A moment hierarchy for spins 5/2 on a disdyakis dodecahedron

All 26 sites have spin s = 5/2. H = Σ J Sᵢ·Sⱼ over 72 bonds:
J = 1 on the path 1–2–…–26, 1–4, 1–6, 1–8, 2–4, 2–8, 2–9, 2–18, 3–17, 3–18, 4–6, 4–15, 4–16, 4–17, 5–14, 5–15, 6–8, 6–14, 7–12, 7–14, 8–10, 8–11, 8–12, 9–18, 10–18, 10–21, 10–22, 11–22, 12–14, 12–22, 13–22, 13–25, 14–25, 14–26, 15–24, 15–26, 16–24, 17–19, 17–24, 18–20, 18–21, 19–24, 20–22, 20–23, 20–24, 22–25, 23–25, 24–26
It has 1.7×10²⁰ states and 48 site symmetries. Enclose its ground-state energy E₀.

Bounds are rounded outwards (lower ones down, upper ones up). Gaps and percentages come from the printed bounds.

Luttinger–Tisza. As a matrix, J + diag(μ) ⪰ 0 for μ = 2 on {1,3,5,7,9,11,13,16,19,21,23,26}, 3 on {2,6,10,12,15,17,20,25} and 4 on {4,8,14,18,22,24}. Then H + ½Σ μSᵢ² is a sum of squares, and E₀ ≥ −½Σ μ s(s+1) = −½(12×2×8.75 + 8×3×8.75 + 6×4×8.75) ≥ −315.00. With s² instead, unentangled states have ⟨H⟩ ≥ −225.00.

Or split H into solvable pieces and their symmetry images, and add up the minima. S(A) sums the spins on the sites A:
  0.25 S(1,2,4)² ≥ 0.25×(1/2)×(3/2) = 0.1875 [48 images]
Pairs in several pieces get their full J: 2×0.5 = 1 on 1–2, 1–4, 2–4 (and pairs equivalent by symmetry). Subtract the squares' s(s+1) terms, 36×8.75 = 315. So E₀ ≥ 48×0.1875 − 315 = −306. Luttinger–Tisza's optimum would make 0.25 S(1,2,4)² ≈ 0.00, below its minimum.

Matrix-product states of spin 13 keeping 10, 30, 100 and 300 multiplets (200 s) certify E₀ ≤ −225.28, −239.29, −243.93 and −245.53. From below, minimize ⟨H⟩ over moments that obey ⟨O†O⟩ ≥ 0 for O in a growing span of operators, and two commutator conditions that any ground state meets. Quadratics are Sᵢ·Sⱼ, Sᵢ×Sⱼ and the symmetric traceless tensors SᵢᵃSⱼᵇ (also with i = j). Gaps are relative to the best trial energy, −245.53:
  the identity and the 26 spins, which is Luttinger–Tisza with the best μ (17 moments, <0.1 s): E₀ ≥ −315.00, gap 28%
  + quadratics on the 72 bonds (262 moments, 0.3 s): E₀ ≥ −257.09, gap 4.7%
  + quadratics on 216 pairs within distance 2 (1159 moments, 3 s): E₀ ≥ −250.25, gap 1.9%
  + quadratics on all 325 pairs (1333 moments, 10 s): E₀ ≥ −249.63, gap 1.7%
  + ⟨[H, Sᵢ·Sⱼ×Sₖ]⟩ = 0 (1333 moments, 8 s): E₀ ≥ −249.58, gap 1.6%
  + ⟨[O†, [H, O]]⟩ ≥ 0 (1333 moments, 26 s): E₀ ≥ −249.27, gap 1.5%
So −9.588 ≤ E₀/26 ≤ −9.443. Entanglement gains at least −225 + 245.53 = 20.53, and the enclosure's width, 3.74, is 18% of that.

The quadratics gain 65.37 in reaching −249.63. That bound falls to −256.96 (11% of the gain lost) without Sᵢ·Sⱼ, falls to −300.96 (79% of the gain lost) without Sᵢ×Sⱼ and barely changes without the tensors.

Uncertified mean ⟨Sᵢ·Sⱼ⟩ in the last relaxation (trial state in brackets), for 210 of the 325 pairs:
  distance 1: −3.85 (−3.53) on 24 pairs like 1–2, −3.41 (−3.36) on 24 pairs like 1–4, −3.13 (−3.33) on 24 pairs like 2–4
  distance 2: 5.95 (5.99) on 24 pairs like 1–3, −2.95 (−2.83) on 48 pairs like 1–10, 5.75 (5.83) on 12 pairs like 1–11, −2.77 (−2.87) on 24 pairs like 1–14
  distance 3: 5.62 (5.72) on 24 pairs like 1–13
  distance 4: 5.60 (5.68) on 6 pairs like 1–23
The pieces' gap of 25% arises as the trial state's unrounded correlations give 0.25 S(1,2,4)² ≈ 1.4 against 0.1875.

With ⟨H⟩ at most the trial energy, quadratics and commutators certify that in any ground state ⟨Sᵢ·Sⱼ⟩, averaged over the 24 pairs like 2–4, is in [−4.33, −1.6], out of [−8.75, 6.25]. Likewise 73.5 ≤ S(S+1) ≤ 290.9, so the total spin is between 9 and 16.